Proving Temple's hypothesis for ¹A₁, ³B₂ and ¹B₂ in He₂H₃⁵⁺ (centred square, R = 1.5 bohr)

Two electrons move in the continuum around fixed nuclei: He(1), He(2), H(2) and H(3) go round a square, at a distance R from H(1) at its centre, where R = 1.5. In atomic units Ĥ = h₁ + h₂ + 1/r₁₂, with h = −∇²/2 − 1/r_H(1) − 2/r_He(1) − 2/r_He(2) − 1/r_H(2) − 1/r_H(3). Energies omit the nuclear repulsion, 2·1/1.5 + 2·2/1.5 + 1/2.1213 + 2·2/2.1213 + 4/2.1213 + 2·2/3 ≈ 9.576. The point group is C2v, with H(1) at (0, 0, 0.30), He(1) at (0, 1.06, −0.76) and H(2) at (0, −1.06, 1.36) and the others placed by symmetry. In each of the sectors ¹A₁ (totally symmetric), ³B₂ (transforming like y) and ¹B₂, the levels are E₀ ≤ E₁ ≤ …, with each multiplet counted once. How much repulsion must a bound on E₁ keep for Temple's inequality to bound E₀?

Bounds are rounded outwards (lower ones and ρ down, upper ones up). Gaps and widths come from the printed numbers, and the gaps are rounded up.

For a normalized ψ of K symmetrized correlated Gaussians, λ = ⟨Ĥ⟩ is an upper bound and r = (Ĥ − λ)ψ is the residual. If λ < ρ ≤ E₁, then (Ĥ − E₀)(Ĥ − ρ) ≥ 0, which gives Temple's E₀ ≥ λ − ‖r‖²/(ρ − λ). Even with half its kinetic energy, h is certified to stay above −7.6. So with T the electrons' kinetic energy and any s > 0, Ĥ + c ≥ (T + s)/2 for c = 15.2 + s/2. Dividing the product by Ĥ + c discounts the residual's short wavelengths, and gives the weighted bound E₀ ≥ λ − μ(ρ + c)/(ρ − λ) for a certified μ ≥ 2⟨r|(T + s)⁻¹|r⟩. Both norms are rounded up far enough to cover the rounding of λ.

The states of h below −1.13 are counted by the eigenvalues above 1 of its Birman–Schwinger kernel. Expanding that in 1925 Sturmians, with a bound on the rest, shows that eigenvalue number 29 is at most 0.984, so there are only 28: 12×a₁ + 7×b₂ + 6×b₁ + 3×a₂. Gaussian orbitals |i⟩ approximate those, and 4×a₁ + 3×b₂ + a₂ + b₁ more allow for correlation. Bounds on their residuals prove h ≥ Σ eᵢ|i⟩⟨i| − 1.13(1 − P), where P projects on all 37. These are the main ones used below, with their radius about the centre of charge, their mean inverse distance from each kind of centre (which shows where they sit) and their e:

orbital | √⟨r²⟩ | ⟨1/r_H(1)⟩ | ⟨1/r_He(1)⟩ | ⟨1/r_H(2)⟩ | e
1a₁ | 1.25 | 0.98 | 1.09 | 0.48 | −4.790
1b₂ | 1.47 | 0.69 | 1.31 | 0.43 | −4.259
2a₁ | 1.45 | 1.11 | 0.73 | 0.71 | −3.650
2b₂ | 1.89 | 0.67 | 0.53 | 0.87 | −2.821
3a₁ | 1.9 | 0.88 | 0.62 | 0.65 | −2.738
4a₁ | 2.1 | 0.55 | 0.62 | 0.45 | −2.389
3b₂ | 2.8 | 0.45 | 0.51 | 0.34 | −1.942
6a₁ | 2.8 | 0.55 | 0.45 | 0.39 | −1.876

Without repulsion a configuration has its bare energy, the sum of its e. A state with an electron outside P is only known to lie above −4.790 − 1.13 = −5.920, a ceiling on every bound from these orbitals. Bazley's projection restores part of the repulsion: by Cauchy–Schwarz, 1/r₁₂ is at least the operator that is (Q r₁₂ Q)⁻¹ on a set Q of configurations and 0 elsewhere, so that replacement lowers every level. A bound is set either by an eigenvalue of the matrix inside Q or by something left outside. Q starts from the lowest two configurations. Each later step adds the lowest one outside if that holds the bound down, and otherwise the one that gains most at that step. The first few give a certificate: with their bare energies D on a diagonal and a rounded matrix M ≥ Q r₁₂ Q, completing squares in D + M⁻¹ − x leaves as many negative ones as there are eigenvalues below x. That is done with the exact M⁻¹ and shown rounded, without terms under 0.0005, and rounding M and x can leave it a little below the table's row for the same configurations. The conclusions use each table's last row, and not these short certificates. Each table also shows how far below λ the two bounds on E₀ fall with that ρ, rounded up.

¹A₁ has 16·17/2 (a₁⊗a₁) + 10·11/2 (b₂⊗b₂) + 7·8/2 (b₁⊗b₁) + 4·5/2 (a₂⊗a₂) = 229 configurations. With K = 256 (130 s), λ = −8.809647, ‖r‖² = 0.0965, s = 2, c = 16.2 and μ = 1.14×10⁻⁵.

added to Q | its bare energy | ρ set by | ρ | ρ − λ | Temple gap | weighted gap
nothing |  | (1b₂)² | −8.518 | 0.291647 | 0.331 | 0.000301
(1a₁)² | −4.790 − 4.790 = −9.580 | (1b₂)² | −8.518 | 0.291647 | 0.331 | 0.000301
(1b₂)² | −4.259 − 4.259 = −8.518 | 1a₁ 2a₁ | −8.440 | 0.369647 | 0.262 | 0.000240
1a₁ 2a₁ | −4.790 − 3.650 = −8.440 | Q's matrix | −7.933 | 0.876647 | 0.111 | 0.000108
(2a₁)² | −3.650 − 3.650 = −7.300 | Q's matrix | −7.924 | 0.885647 | 0.109 | 0.000107
1a₁ 4a₁ | −4.790 − 2.389 = −7.179 | Q's matrix | −7.916 | 0.893647 | 0.108 | 0.000106
1b₂ 3b₂ | −4.259 − 1.942 = −6.201 | Q's matrix | −7.910 | 0.899647 | 0.108 | 0.000106
all 229 |  | Q's matrix | −7.873 | 0.936647 | 0.104 | 0.000102

Dropping the repulsion already gives ρ > λ. For the first three, with x = −7.934:

rows of M | rows of M⁻¹, to four decimals | diagonal of D + M⁻¹ − x
1.506  −0.452  −0.041 | 0.7272  0.2056  0.0526 | −0.9188
−0.452  1.669  −0.276 | 0.2056  0.6744  0.1183 | 0.0904
−0.041  −0.276  1.645 | 0.0526  0.1183  0.6291 | 0.1231

The quadratic form is about −0.919(v₁ − 0.224v₂ − 0.057v₃)² + 0.136(v₂ + 0.953v₃)² + 0.0021v₃². Outside Q nothing is below 1a₁ 3a₁ at −7.528, so E₁ ≥ −7.934, against the table's −7.933.

³B₂ has 16·10 (a₁⊗b₂) + 7·4 (b₁⊗a₂) = 188 configurations. With K = 256 (130 s), λ = −8.5155331, ‖r‖² = 0.0836, s = 2, c = 16.2 and μ = 5.34×10⁻⁶.

added to Q | its bare energy | ρ set by | ρ | ρ − λ | Temple gap | weighted gap
nothing |  | 1b₂ 2a₁ | −7.909 | 0.6065331 | 0.138 | 0.0000730
1a₁ 1b₂ | −4.790 − 4.259 = −9.049 | 1b₂ 2a₁ | −7.909 | 0.6065331 | 0.138 | 0.0000730
1b₂ 2a₁ | −4.259 − 3.650 = −7.909 | 1a₁ 2b₂ | −7.611 | 0.9045331 | 0.0925 | 0.0000508
1a₁ 2b₂ | −4.790 − 2.821 = −7.611 | Q's matrix | −7.437 | 1.0785331 | 0.0776 | 0.0000434
2a₁ 3b₂ | −3.650 − 1.942 = −5.592 | Q's matrix | −7.432 | 1.0835331 | 0.0772 | 0.0000433
1b₂ 4a₁ | −4.259 − 2.389 = −6.648 | Q's matrix | −7.428 | 1.0875331 | 0.0769 | 0.0000431
1b₂ 6a₁ | −4.259 − 1.876 = −6.135 | Q's matrix | −7.425 | 1.0905331 | 0.0767 | 0.0000430
all 188 |  | Q's matrix | −7.403 | 1.1125331 | 0.0752 | 0.0000423

Dropping the repulsion already gives ρ > λ. For the first three, with x = −7.439:

rows of M | rows of M⁻¹, to four decimals | diagonal of D + M⁻¹ − x
2.08  −0.09  −0.10 | 0.4828  0.0223  0.0227 | −1.1272
−0.09  2.12  −0.17 | 0.0223  0.4756  0.0363 | 0.0056
−0.10  −0.17  2.29 | 0.0227  0.0363  0.4404 | 0.2684

The quadratic form is about −1.127(v₁ − 0.020v₂ − 0.020v₃)² + 0.269(v₃ + 0.137v₂)² + 0.0010v₂². Outside Q nothing is below 1b₂ 3a₁ at −6.997, so E₁ ≥ −7.439, against the table's −7.437.

¹B₂ has 16·10 (a₁⊗b₂) + 7·4 (b₁⊗a₂) = 188 configurations. With K = 256 (130 s), λ = −8.029009, ‖r‖² = 0.101, s = 2, c = 16.2 and μ = 1.52×10⁻⁵.

added to Q | its bare energy | ρ set by | ρ | ρ − λ | Temple gap | weighted gap
nothing |  | 1b₂ 2a₁ | −7.909 | 0.120009 | 0.842 | 0.001051
1a₁ 1b₂ | −4.790 − 4.259 = −9.049 | 1b₂ 2a₁ | −7.909 | 0.120009 | 0.842 | 0.001051
1b₂ 2a₁ | −4.259 − 3.650 = −7.909 | 1a₁ 2b₂ | −7.611 | 0.418009 | 0.242 | 0.000313
1a₁ 2b₂ | −4.790 − 2.821 = −7.611 | Q's matrix | −7.369 | 0.660009 | 0.154 | 0.000204
1b₂ 3a₁ | −4.259 − 2.738 = −6.997 | Q's matrix | −7.359 | 0.670009 | 0.151 | 0.000201
2b₂ 3a₁ | −2.821 − 2.738 = −5.559 | Q's matrix | −7.354 | 0.675009 | 0.150 | 0.000200
1b₂ 6a₁ | −4.259 − 1.876 = −6.135 | Q's matrix | −7.351 | 0.678009 | 0.149 | 0.000199
all 188 |  | Q's matrix | −7.326 | 0.703009 | 0.144 | 0.000192

Dropping the repulsion already gives ρ > λ. For the first three, with x = −7.37:

rows of M | rows of M⁻¹, to four decimals | diagonal of D + M⁻¹ − x
1.166  −0.304  −0.069 | 0.9011  0.1542  0.0549 | −0.7779
−0.304  1.917  −0.395 | 0.1542  0.5677  0.1048 | 0.0287
−0.069  −0.395  2.242 | 0.0549  0.1048  0.4662 | 0.2252

The quadratic form is about −0.778(v₁ − 0.198v₂ − 0.071v₃)² + 0.229(v₃ + 0.505v₂)² + 0.0009v₂². Outside Q nothing is below 1b₂ 3a₁ at −6.997, so E₁ ≥ −7.37, against the table's −7.369.

Below, E₀ is enclosed by λ and the smallest gap. Separate Ritz calculations bound E₁ from above. The width of E₀'s enclosure is given relative to the ionization energy (the ion's ground energy, from a separate trial function, less this level's upper bound: −4.786 + 8.809 = 4.023 for ¹A₁, −4.786 + 8.515 = 3.729 for ³B₂, −4.786 + 8.029 = 3.243 for ¹B₂).

sector | leading configurations of E₀ → E₁ (uncertified) | E₀ | width | E₁ | E₁ − E₀
¹A₁ | (1a₁)² (93%) → 1a₁ 2a₁ (57%) | [−8.809749, −8.809647] | 0.0025% | [−7.873, −7.845] | [0.936, 0.965]
³B₂ | 1a₁ 1b₂ (99%) → 1b₂ 2a₁ (96%) | [−8.5155754, −8.5155331] | 0.0011% | [−7.403, −7.387] | [1.112, 1.129]
¹B₂ | 1a₁ 1b₂ (90%) → 1b₂ 2a₁ (59%) | [−8.029201, −8.029009] | 0.0059% | [−7.326, −7.298] | [0.703, 0.732]

The second Ritz value of ψ's Gaussians, −7.284 in ¹B₂, is above E₁ and would be a false ρ. The lowest triplet is ³B₂, as the same methods give ³A₁ ≥ −7.905, ³B₁ ≥ −7.074 and ³A₂ ≥ −6.573.